Choosing moments to bound the energy of a C₁₂H₁₂ hydrocarbon with one square in the Pariser–Parr–Pople model

The molecule is C₁₂H₁₂, with the SMILES C=CC=CC=CC1=C(C=C)C=C1. Its 12 carbons, numbered in that order, have one π orbital each, and the 12 bonds are 1–2–…–10, 11–12, 7–12 and 8–11. The Hamiltonian is H = −Σ tᵢⱼhᵢⱼ + U Σ nᵢ↑nᵢ↓ + Σ Vᵢⱼ(nᵢ − 1)(nⱼ − 1), where hᵢⱼ = Σσ (c†ᵢσ cⱼσ + h.c.) hops along a bond. The hopping tᵢⱼ is 2.6 eV on 1–2, 3–4, 5–6 and 9–10, 2.2 eV on 2–3, 4–5, 6–7 and 8–9, and 2.4 eV on the other bonds, with U = 11.26 eV. The geometry is idealized as flat, with bonds of 1.4 Å, regular rings, radial bonds from the rings and 120° angles in the chains; 1–2–3–4, 2–3–4–5, 3–4–5–6, 4–5–6–7, 5–6–7–8 and 7–8–9–10 are trans. The last sum has each pair of atoms once. At r Å apart, Vᵢⱼ is Ohno's form U/√(1 + (Ur/14.4)²) rounded to 0.01 eV, which at the shortest distances gives 7.59 eV at 1.40 Å, 6.11 eV at 1.98 Å and 5.25 eV at 2.425 Å.

E₀ is the lowest energy of this finite lattice model with 12 π electrons. Which of 11 families of constraints raise a lower bound on it most cheaply?

Bounds are rounded outwards (lower ones down, upper ones up). Unless stated otherwise, gaps and percentages come from the printed numbers.

The Hückel levels are ±5.472, ±4.323, ±3.267, ±2.743, ±1.617 and 0 (twice) eV, so 12 free electrons leave an open shell, with two in the two orbitals at 0 eV, at a total of −34.84 eV. With the interaction, the best determinant found, which breaks spin symmetry with |n↑ − n↓| up to 0.60, gives E₀ ≤ −23.500 eV, and a Lanczos vector of spin 0 over 853,776 determinants gives E₀ ≤ −25.018 eV. Their difference, 1.518 eV, serves as the correlation energy.

A ground state makes the matrix ⟨A†B⟩ positive semidefinite for A, B in any list of operators, and has ⟨A†(Σnᵢ − 12)⟩ = 0, so the least ⟨H⟩ under these conditions is a lower bound. The first list has 1, cᵢσ, nᵢ, nᵢ↑nᵢ↓, cᵢ↑cᵢ↓, the spins Sᵢ and their adjoints. Averaging over spin rotations and particle–hole conjugation leaves 312 unknown moments, and the bound is −34.844 eV, which up to rounding is no better than dropping the interaction. No state has the optimal moments found. They make atom 2 empty, single and double with probabilities p₀ = 0.000, p₁ = 1.000 and p₂ = 0.000, for which Cauchy–Schwarz limits √(⟨h₁₂⟩² + ⟨h₂₃⟩²) to √(8p₁)(√p₀ + √p₂) = 0.00, yet they have √(1.769² + 0.890²) = 1.98.

At atom 7 the equations of motion are
  [c₇↑, H] = −2.2c₆↑ − 2.4c₈↑ − 2.4c₁₂↑ + 11.26n₇↓c₇↑ + φc₇↑,
  [n₇↓c₇↑, H] = 11.26n₇↓c₇↑ + φn₇↓c₇↑ − 2.2(n₇↓c₆↑ − S⁻₇c₆↓ + c†₆↓c₇↑c₇↓) − 2.4(n₇↓c₈↑ − S⁻₇c₈↓ + c†₈↓c₇↑c₇↓) − 2.4(n₇↓c₁₂↑ − S⁻₇c₁₂↓ + c†₁₂↓c₇↑c₇↓),
where φ = 7.59(n₆ − 1) + 7.59(n₈ − 1) + 7.59(n₁₂ − 1) + 6.11(n₁₁ − 1) + … is the potential of the other atoms.
They suggest some of these 11 candidates, each taken together with adjoints, spin-rotated images and i ↔ j:
- Hubbard operators: nᵢ↓cᵢ↑ on the 12 atoms
- singlet pairs: cᵢ↑cⱼ↓ − cᵢ↓cⱼ↑ on the 12 bonds
- triplet pairs: cᵢ↑cⱼ↑ on the 12 bonds
- spin-dressed electrons: Sᶻᵢcⱼ↑ + S⁻ᵢcⱼ↓ on the 12 bonds
- charge-dressed electrons: nᵢcⱼ↑ on the 12 bonds
- exchange operators: Sᵢ·Sⱼ on the 12 bonds
- spin twists: Sᵢ×Sⱼ on the 12 bonds
- distant spin dressings: Sᶻᵢcₖ↑ + S⁻ᵢcₖ↓ on the 12 pairs i, k two bonds apart
- distant charge dressings: nᵢcₖ↑ on the 12 pairs i, k two bonds apart
- two-site density matrices: ρ ⪰ 0 on the 12 bonds
- three-site density matrices: ρ ⪰ 0 on the 14 connected triples

Each round tries every candidate left. The table gives the share of the remaining gap that it closes, and in brackets the moments that it adds. Of those that close at least 2% and a third of the round's largest share, the best per added moment is kept. A row ends when its family is kept. We stop after six rounds. Figures for sets whose bounds aren't printed use unrounded values.

candidate | round 1 | round 2 | round 3 | round 4 | round 5 | round 6
Hubbard operators | 53% (96) | 44% (84)
singlet pairs | 31% (66) | 12% (66) | 0% (66) | 0% (66) | 0% (66) | 0% (52)
triplet pairs | 0% (66) | 0% (66) | 0% (66) | 0% (66) | 0% (66) | 0% (52)
spin-dressed electrons | 0% (250) | 27% (238) | 20% (358) | 23% (566) | 28% (750)
charge-dressed electrons | 42% (250) | 25% (238) | 38% (358)
exchange operators | 0% (186) | 0% (186) | 0% (186) | 0% (186) | 0% (186) | 0% (186)
spin twists | 0% (66) | 8% (66) | 0% (66) | 0% (66) | 0% (66) | 0.1% (66)
distant spin dressings | 0% (249) | 5% (249) | 7% (369) | 16% (605) | 17% (893) | 18% (945)
distant charge dressings | 0% (249) | 4% (249) | 28% (369) | 46% (563)
two-site density matrices | 23% (12)
three-site density matrices | 58% (512) | 45% (500) | 36% (476) | 14% (406) | 6% (378) | 7% (308)

round | added | moments | largest block | seconds for the kept set | E₀ ≥ | gap/correlation energy
1 | two-site density matrices | 324 | 13 | 0.4 | −32.542 | 496%
2 | Hubbard operators | 408 | 24 | 0.4 | −29.248 | 279%
3 | charge-dressed electrons | 766 | 48 | 0.8 | −27.626 | 172%
4 | distant charge dressings | 1329 | 72 | 2.4 | −26.415 | 92%
5 | spin-dressed electrons | 2079 | 96 | 6.5 | −26.020 | 66%
6 | three-site density matrices | 2387 | 96 | 13 | −25.952 | 62%

The spin-dressed electrons work together with the two-site density matrices: they raise the bound by under 0.001 eV in round 1, but by 2.042 eV in round 2. Once the charge-dressed electrons are in, the gain from three-site density matrices falls from 1.534 eV to 0.373 eV. Leaving one family out of the final set multiplies its gap by 1.00 (two-site density matrices), 1.72 (Hubbard operators), 2.1 (charge-dressed electrons), 1.82 (distant charge dressings), 1.41 (spin-dressed electrons) and 1.07 (three-site density matrices).

Here are some uncertified moments of the optima found, beside the trial state's. Some spin correlations are left out.

moment | round 1 | round 2 | round 6 | trial state
⟨n₁↑n₁↓⟩ | 0.085 | 0.144 | 0.158 | 0.162
⟨n₂↑n₂↓⟩ | 0.085 | 0.184 | 0.186 | 0.183
⟨n₃↑n₃↓⟩ | 0.058 | 0.168 | 0.172 | 0.177
⟨n₄↑n₄↓⟩ | 0.058 | 0.192 | 0.186 | 0.182
⟨n₅↑n₅↓⟩ | 0.057 | 0.173 | 0.177 | 0.175
⟨n₆↑n₆↓⟩ | 0.057 | 0.186 | 0.189 | 0.184
⟨n₇↑n₇↓⟩ | 0.056 | 0.171 | 0.169 | 0.156
⟨h₁₂⟩ | 1.502 | 1.664 | 1.700 | 1.758
⟨h₂₃⟩ | 1.236 | 0.918 | 0.783 | 0.682
⟨h₃₄⟩ | 1.276 | 1.484 | 1.522 | 1.618
⟨h₄₅⟩ | 1.268 | 1.035 | 0.916 | 0.765
⟨h₅₆⟩ | 1.268 | 1.397 | 1.419 | 1.519
⟨h₆₇⟩ | 1.266 | 1.103 | 1.044 | 0.897
⟨h₇₈⟩ | 0.572 | 0.837 | 0.790 | 0.757
⟨S₁·S₂⟩ | – | – | −0.414 | −0.440
⟨S₂·S₃⟩ | – | – | −0.111 | −0.079
⟨S₃·S₄⟩ | – | – | −0.347 | −0.379
⟨S₄·S₅⟩ | – | – | −0.145 | −0.102
⟨S₅·S₆⟩ | – | – | −0.295 | −0.341
⟨S₆·S₇⟩ | – | – | −0.183 | −0.149

With the multipliers checked in interval arithmetic, the families kept give −25.952 ≤ E₀ ≤ −25.018 eV.